Bounds from the relative motion of a pair: 5 electrons (3 up, 2 down) in a 2D trap at coupling 1.2

In the 2D continuum and in oscillator units, 5 electrons (3 up, 2 down) have H = Σ (pᵢ² + rᵢ²)/2 + Σ 1.2/rᵢⱼ, with ten pairs. Bound the lowest energy E.

Final and intermediate bounds are rounded outwards (lower ones down, upper ones up), with their coefficients rounded in the safe direction. Gaps come from the printed bounds.

1. Hall and Post's identity. Σ pᵢ² = ((Σ pᵢ)² + Σ (pᵢ − pⱼ)²)/5, and the same holds for positions. So H is the centre of mass, at 1, plus 2/5 of a sum over pairs of h = −∇² + r²/4 + 3/r. Total spin at least 1/2 makes at least 3·5·3/8 + 3/8 = 6 of the 10 pairs triplets on average, and those are odd in r. Odd levels lie higher, so that least number is the worst case.

2. The pair. If φu > 0 and Q = r(h − ε)(φu)/φ ≥ 0, then h ≥ ε at that angular momentum, by Barta's inequality. The polynomial u is the series solution of Q = 0, cut off and rounded down.
Even pairs are lowest at ℓ = 0.
ε = 3.07, φ = exp(−0.165r²): Q = −ru″ − (1 − 0.66r²)u′ + (3 − 2.41r + 0.1411r³)u.
Then u = 1 + 3r gives Q ≥ 6.59r − 5.25r² + 0.141r³ + 0.423r⁴ ≥ r(r − 1.926)²(1.7703 + 0.423r), term by term.
ε = 3.293, φ = exp(−0.24r²): Q = −ru″ − (1 − 0.96r²)u′ + (3 − 2.333r + 0.0196r³)u.
Then u = 1 + 3r + 1.66r² gives Q ≥ 0.027r + 0.861r² − 0.6660r³ + 0.0588r⁴ + 0.03253r⁵ ≥ r²(r − 2.1)²(0.195 + 0.03253r), term by term.
Odd pairs are lowest at ℓ = 1.
ε = 3.58, φ = r·exp(−0.225r²): Q = −ru″ − (3 − 0.9r²)u′ + (3 − 1.78r + 0.0475r³)u.
Then u = 1 + r gives Q ≥ 1.22r − 0.88r² + 0.0475r³ + 0.0475r⁴ ≥ r(r − 2.18)²(0.2546 + 0.0475r), term by term.
The first polynomials give E ≥ 1 + 1.6·3.07 + 2.4·3.58 = 14.504, and the last E ≥ 1 + 1.6·3.293 + 2.4·3.58 ≥ 14.860.

3. A trial state. Fill the unit oscillator's orbitals, labelled by right and left circular quanta: (0,0) (1,0) (0,1) for spin up; (0,0) (1,0) for spin down. The pair distribution follows from the form factors ⟨a|e^(ik·r)|b⟩, quoted without e^(−x/2), where x = k²/2. Each mode contributes the Laguerre polynomial Lₙ(y) on the diagonal, and the squared modulus (m!/n!)y^(n−m)[Lₘ^(n−m)(y)]² between m < n quanta, with y = x/2. The squared form factors between different orbitals are x/2 for (0,0)(1,0), (0,0)(0,1); x²/4 for (1,0)(0,1).
The diagonal form factors sum to 5 − 3x/2, whose square is 25 − 15x + 9x²/4.
Exchange removes the sum of all squared moduli, 3 + x² (spin up) and 2 + x²/4 (spin down).
Halving the rest, Σ⟨e^(ik·rᵢⱼ)⟩ = (10 − 15x/2 + x²/2)e^(−x). By Fourier transformation, xʲe^(−x) adds to ⟨rˢ⟩ the Gaussian's value times (−s/2)(1 − s/2)…(j − 1 − s/2).
In Σ⟨1/rᵢⱼ⟩ the powers of x count as 1, 1/2, 3/4 times √(π/2), which gives (10 − 15/4 + 3/8)·√(π/2) ≤ 8.3033.
No particle can lose a quantum, so the centre of mass is in its ground state, and the relative motion has the oscillator energy 3 + 4 = 7, half of it kinetic.

4. The upper bound. Stretching only the relative coordinates by t gives ⟨H⟩ ≤ 1 + 7/(2t²) + 7t²/2 + 9.9640/t. At t = 1.3, E ≤ 16.651.

Result: 14.860 ≤ E ≤ 16.651. Relative to the trial energy's rise above the free level, 16.651 − 8 = 8.651, the gaps are 24.8% (first polynomial) and 20.7% (last polynomial). The pair's numerical solution, which guided each ε, would raise 14.860 to 15.061 (uncertified).

Second case. 5 electrons (3 up, 2 down) have H = Σ (pᵢ² + rᵢ²)/2 + Σ 2/rᵢⱼ, with ten pairs.

1. Hall and Post's identity. Σ pᵢ² = ((Σ pᵢ)² + Σ (pᵢ − pⱼ)²)/5, and the same holds for positions. So H is the centre of mass, at 1, plus 2/5 of a sum over pairs of h = −∇² + r²/4 + 5/r. Total spin at least 1/2 makes at least 3·5·3/8 + 3/8 = 6 of the 10 pairs triplets on average, and those are odd in r.

2. The pair.
Even pairs are lowest at ℓ = 0.
ε = 3.9, φ = exp(−0.115r²): Q = −ru″ − (1 − 0.46r²)u′ + (5 − 3.44r + 0.1971r³)u.
Then u = 1 + 5r gives Q ≥ 21.5r − 14.9r² + 0.197r³ + 0.985r⁴ ≥ r(r − 2.180)²(4.4916 + 0.985r), term by term.
ε = 4.21, φ = exp(−0.205r²): Q = −ru″ − (1 − 0.82r²)u′ + (5 − 3.39r + 0.0819r³)u.
Then u = 1 + 5r + 5.4r² gives Q ≥ 0.01r + 14.1r² − 9.37r³ + 0.409r⁴ + 0.442r⁵ ≥ r²(r − 2.37)²(2.504 + 0.442r), term by term.
ε = 4.322, φ = exp(−0.245r²): Q = −ru″ − (1 − 0.98r²)u′ + (5 − 3.342r + 0.0099r³)u.
Then u = 1 + 5r + 5.41r² + 1.69r³ gives Q ≥ 0.018r + 0.03r² + 0.9832r³ − 0.6299r⁴ + 0.05355r⁵ + 0.01673r⁶ ≥ r³(r − 2.633)²(0.14165 + 0.01673r), term by term.
Odd pairs are lowest at ℓ = 1.
ε = 4.40, φ = r·exp(−0.2r²): Q = −ru″ − (3 − 0.8r²)u′ + (5 − 2.8r + 0.09r³)u.
Then u = 1 + 1.6r gives Q ≥ 0.2 + 5.2r − 3.2r² + 0.09r³ + 0.144r⁴ ≥ r(r − 2.522)²(0.81633 + 0.144r), term by term.
ε = 4.544, φ = r·exp(−0.24r²): Q = −ru″ − (3 − 0.96r²)u′ + (5 − 2.624r + 0.0196r³)u.
Then u = 1 + 1.666r + 0.7132r² gives Q ≥ 0.002 + 0.0004r + 0.79377r² − 0.48250r³ + 0.032653r⁴ + 0.013978r⁵ ≥ r²(r − 2.702)²(0.10819 + 0.013978r), term by term.
The first polynomials give E ≥ 1 + 1.6·3.9 + 2.4·4.40 = 17.8, and the last E ≥ 1 + 1.6·4.322 + 2.4·4.544 ≥ 18.820.

3. A trial state. As in the last case.

4. The upper bound. Stretching only the relative coordinates by t gives ⟨H⟩ ≤ 1 + 7/(2t²) + 7t²/2 + 16.607/t. At t = 1.45, E ≤ 21.477.

Result: 18.820 ≤ E ≤ 21.477. Relative to the trial energy's rise above the free level, 21.477 − 8 = 13.477, the gaps are 27.3% (first polynomial) and 19.7% (last polynomial). The pair's numerical solution would raise 18.820 to 18.889 (uncertified).

Third case. 5 electrons (3 up, 2 down) have H = Σ (pᵢ² + rᵢ²)/2 + Σ 2.8/rᵢⱼ, with ten pairs.

1. Hall and Post's identity. Σ pᵢ² = ((Σ pᵢ)² + Σ (pᵢ − pⱼ)²)/5, and the same holds for positions. So H is the centre of mass, at 1, plus 2/5 of a sum over pairs of h = −∇² + r²/4 + 7/r. Total spin at least 1/2 makes at least 3·5·3/8 + 3/8 = 6 of the 10 pairs triplets on average, and those are odd in r.

2. The pair.
Even pairs are lowest at ℓ = 0.
ε = 4.8, φ = exp(−0.14r²): Q = −ru″ − (1 − 0.56r²)u′ + (7 − 4.24r + 0.1716r³)u.
Then u = 1 + 7r gives Q ≥ 44.76r − 25.76r² + 0.1716r³ + 1.201r⁴ ≥ r(r − 2.627)²(6.4816 + 1.201r), term by term.
ε = 4.99, φ = exp(−0.18r²): Q = −ru″ − (1 − 0.72r²)u′ + (7 − 4.27r + 0.1204r³)u.
Then u = 1 + 7r + 11r² gives Q ≥ 0.73r + 52.1r² − 31.1r³ + 0.842r⁴ + 1.32r⁵ ≥ r²(r − 2.6)²(7.70 + 1.32r), term by term.
ε = 5.14, φ = exp(−0.225r²): Q = −ru″ − (1 − 0.9r²)u′ + (7 − 4.24r + 0.0475r³)u.
Then u = 1 + 7r + 11r² + 5.9r³ gives Q ≥ 0.76r + 0.52r² + 14.5r³ − 8.76r⁴ + 0.522r⁵ + 0.280r⁶ ≥ r³(r − 2.67)²(2.017 + 0.280r), term by term.
Odd pairs are lowest at ℓ = 1.
ε = 5.11, φ = r·exp(−0.16r²): Q = −ru″ − (3 − 0.64r²)u′ + (7 − 3.83r + 0.1476r³)u.
Then u = 1 + 2.3r gives Q ≥ 0.1 + 12.2r − 7.34r² + 0.147r³ + 0.339r⁴ ≥ r(r − 2.55)²(1.875 + 0.339r), term by term.
ε = 5.32, φ = r·exp(−0.22r²): Q = −ru″ − (3 − 0.88r²)u′ + (7 − 3.56r + 0.0564r³)u.
Then u = 1 + 2.33r + 1.59r² gives Q ≥ 0.01 + 0.03r + 4.885r² − 2.806r³ + 0.1314r⁴ + 0.08967r⁵ ≥ r²(r − 2.78)²(0.6299 + 0.08967r), term by term.
ε = 5.389, φ = r·exp(−0.245r²): Q = −ru″ − (3 − 0.98r²)u′ + (7 − 3.429r + 0.0099r³)u.
Then u = 1 + 2.333r + 1.612r² + 0.3713r³ gives Q ≥ 0.001 + 0.006r + 0.000983r² + 0.24097r³ − 0.15847r⁴ + 0.015958r⁵ + 0.0036758r⁶ ≥ r³(r − 2.611)²(0.035153 + 0.0036758r), term by term.
The first polynomials give E ≥ 1 + 1.6·4.8 + 2.4·5.11 ≥ 20.94, and the last E ≥ 1 + 1.6·5.14 + 2.4·5.389 ≥ 22.15.

3. A trial state. As in the last case.

4. The upper bound. Stretching only the relative coordinates by t gives ⟨H⟩ ≤ 1 + 7/(2t²) + 7t²/2 + 23.250/t. At t = 1.6, E ≤ 25.86.

Result: 22.15 ≤ E ≤ 25.86. Relative to the trial energy's rise above the free level, 25.86 − 8 = 17.86, the gaps are 27.5% (first polynomial) and 20.8% (last polynomial). The pair's numerical solution would raise 22.15 to 22.29 (uncertified).